A moment bootstrap for the extended Hubbard model on the honeycomb lattice at n = 1

Spin-½ electrons move on an infinite two-dimensional lattice with sites A and B in each cell. Each cell's bonds, with the far end's cell offset in brackets, are A–B, B–A(1,0), B–A(0,1). Each site has three bonds.

  H = Σ_bonds [−t T_ij + V q_i q_j] + Σ_sites (U/2) q_i²,

with T_ij = Σ_σ (c†_iσ c_jσ + h.c.) and q_i = n_i − 1. Here t = 1, V = 1.5 and U = 1. There is n = 1 electron per site, and e is the ground-state energy per site. Which families of operators raise the lower bound on e most?

Bounds on e are rounded outwards (lower ones down, upper ones up), and a tiny safety margin can shift even round values. Gaps and percentages come from the rounded bounds.

For any operators O_a, the matrix ⟨O_a† O_b⟩ is positive semidefinite. The expectation values (moments) of a ground state averaged over the symmetries of H, particle–hole included, obey this. So the least energy of all symmetric moments that do, and that have the given density, is a lower bound, which a sum of squares certifies. Sites are named by position, so B10 is site B of cell (1,0). The equation of motion
  [c↑(A11), H] = −[c↑(B01) + c↑(B10) + c↑(B11)] + (n↓(A11) − ½) c↑(A11) + 1.5 [q(B01) + q(B10) + q(B11)] c↑(A11)
suggests which O to try.

Positive density matrices on single bonds, kept throughout, give e ≥ −4.0001. At that optimum the amplitudes g = ⟨c†_i↑ c_j↑⟩ around a site have Σg² = 3 × 0.480² ≈ 0.691, above Pauli's limit ⟨n↑⟩(1 − ⟨n↑⟩) = 0.500 × 0.500 ≈ 0.250. Operators are taken from windows: those of radius 0 to 3, counted in bonds, around the sites A00 B00 A01 hold 3, 8, 17 and 28 sites. Taking as O every c_i and c†_i in the largest window gives −3.2056. That optimum has Σg² = 3 × 0.2647² ≈ 0.210. The site is empty, spin up, spin down or doubly occupied with probabilities 0.462, 0.038, 0.038 and 0.462, for which Cauchy–Schwarz allows 0.038(√0.462 + √0.462)² ≈ 0.070, so no state has these moments. Adding b_iσ = (2n_i,−σ − 1)c_iσ gives −2.7186. With windows of radius 0, 1, 2 and 3 this bound is −3.1697, −2.7469, −2.7248 and −2.7186.

Upper bounds come from trial states. Uncorrelated sites, filled at random so as to minimize just the on-site terms, have energy 0. A Hartree–Fock state (densities that differ by up to 1.74 on equivalent sites) gives e ≤ −2.1876. Separate strips holding 11/12 of the bonds, in matrix-product states of bond dimension 50, give e ≤ −2.1386. A gap is the distance from a lower bound to −2.1876, relative to the energy 2.1876 gained over the uncorrelated sites.

Each round now tries every remaining family and keeps the best. One-site operators fill the window of radius 3, and the others that of radius 2, which has 19 bonds. Here a pair i, j is a bond; a triple i, j, k is any three connected sites; l is two bonds from i; S is the spin. Adjoints and all spin components are included. The 4-site ρ is the density matrix of the sites A00 B00 A01 A10. A ground state also has ⟨[H, O]⟩ = 0, which is tried for number-conserving O of low degree whose equation needs no new moments. Trials above a size limit were skipped. Each entry is the rise of the rounded lower bound, in percent of the distance 0.5310 from −2.7186 to the upper bound, and 0 stands for anything under 0.05.
family | new moments at first | round 1 | round 2 | round 3 | round 4 | round 5 | round 6
{n_i, n_i², S_i, c†_i c_j} | 125 | 57.5 | 12.6 | kept | kept | kept | kept
{c_i c_i, c_i c_j} | 45 | 0 | 0 | 0 | 0 | 0 | 0
q_i c_j | 62 | 76.8 | 7.4 | 3.0 | kept | kept | kept
S_i c_j | 84 | 19.5 | 2.5 | 0.1 | 0.4 | 0.4 | kept
c†_i c_j c_j | 62 | 7.3 | 0 | 0.4 | 0.4 | 0.1 | 0.1
S_i S_j | 41 | 0 | 0 | 0 | 0 | 0 | 0
S_i b_j | 84 | 20.0 | 0 | 0 | 0 | 0 | 0
q_i b_j | 62 | 36.8 | 0 | 0 | 0.7 | 0.2 | 0.1
q_i q_j c_k | 267 | 0 | 3.7 | 0 | 1.5 | kept | kept
c_i c_l | 82 | 0 | 0 | 0 | 0 | 0 | 0
S_i c_l | 186 | 1.3 | 0.2 | 0 | 0.2 | 0.1 | not tried
S_i S_l | 115 | 0 | 0 | 0 | 0 | 0 | 0
4-site ρ | 105 | 76.9 | kept | kept | kept | kept | kept
⟨[H, O]⟩ = 0 | 0 | no equations | 0 | 0 | 0 | 0 | 0
Once 4-site ρ is in, the gain from q_i q_j c_k grows from 0% to 3.7%. Once q_i c_j is in, the gain from q_i q_j c_k grows from 0% to 1.5%. Most of what q_i c_j offered in round 1 is also supplied by 4-site ρ. Most of what {n_i, n_i², S_i, c†_i c_j} offered in round 1 is also supplied by 4-site ρ.

In the ladder each row adds to those above it. The last columns are some uncertified means at one optimum. Sums and limits use their unrounded values.
added | moments | largest matrix | seconds for this solve alone | lower bound | gap | q_i² | T_ij | q_i q_j | S_i·S_j | Σg² | its Cauchy–Schwarz limit
bonds only | 7 | 4 | <0.1 | −4.0001 | 83% | 0.640 | 1.920 | −0.640 | −0.270 | 0.691 | 0.230
c_i | 16 | 28 | <0.1 | −3.2056 | 47% | 0.924 | 1.059 | −0.924 | −0.057 | 0.210 | 0.070
b_i | 37 | 56 | <0.1 | −2.7186 | 24% | 0.762 | 0.923 | −0.762 | −0.110 | 0.160 | 0.181
4-site ρ | 142 | 56 | 0.2 | −2.3102 | 5.6% | 0.803 | 0.782 | −0.684 | −0.053 | 0.115 | 0.158
{n_i, n_i², S_i, c†_i c_j} | 260 | 95 | 0.3 | −2.2435 | 2.6% | 0.837 | 0.676 | −0.732 | −0.041 | 0.086 | 0.137
q_i c_j | 318 | 95 | 0.6 | −2.2277 | 1.8% | 0.855 | 0.627 | −0.762 | −0.036 | 0.074 | 0.124
q_i q_j c_k | 632 | 181 | 2 | −2.2198 | 1.5% | 0.857 | 0.621 | −0.763 | −0.035 | 0.072 | 0.123
S_i c_j | 827 | 219 | 3 | −2.2177 | 1.4% | 0.861 | 0.613 | −0.768 | −0.033 | 0.070 | 0.119
c†_i c_j c_j | 1032 | 257 | 7 | −2.2170 | 1.3% | 0.861 | 0.611 | −0.770 | −0.033 | 0.070 | 0.119
A spin with three neighbours has Σ_j S_i·S_j ≥ −1.25. In the row 'b_i', a site holds a spin with probability 0.238, which allows −0.298, yet the sum is −0.330. The later rows respect this to 0.01.

From the bound −2.2170 after round 6, leaving out c_i costs 0.0208; q_i c_j costs 0.0133; 4-site ρ costs 0.0102; {n_i, n_i², S_i, c†_i c_j} costs 0.0064; q_i q_j c_k costs 0.0057; S_i c_j costs 0.0022; b_i costs 0.0011; c†_i c_j c_j costs 0.0007.

The gap 0.0294 of the best bound splits among the terms of H by the difference of their uncertified means:
term | coefficient per site | mean in the bound | in the best trial state | part of the gap
q_i² | 0.5 | 0.8614 | 0.8797 | 0.0092
T_ij | −1.5 | 0.6106 | 0.5549 | 0.0836
q_i q_j | 2.25 | −0.7697 | −0.7978 | −0.0632
These approximate parts add up to 0.0296.

Result: −2.2170 ≤ e ≤ −2.1876, a gap of 1.3%.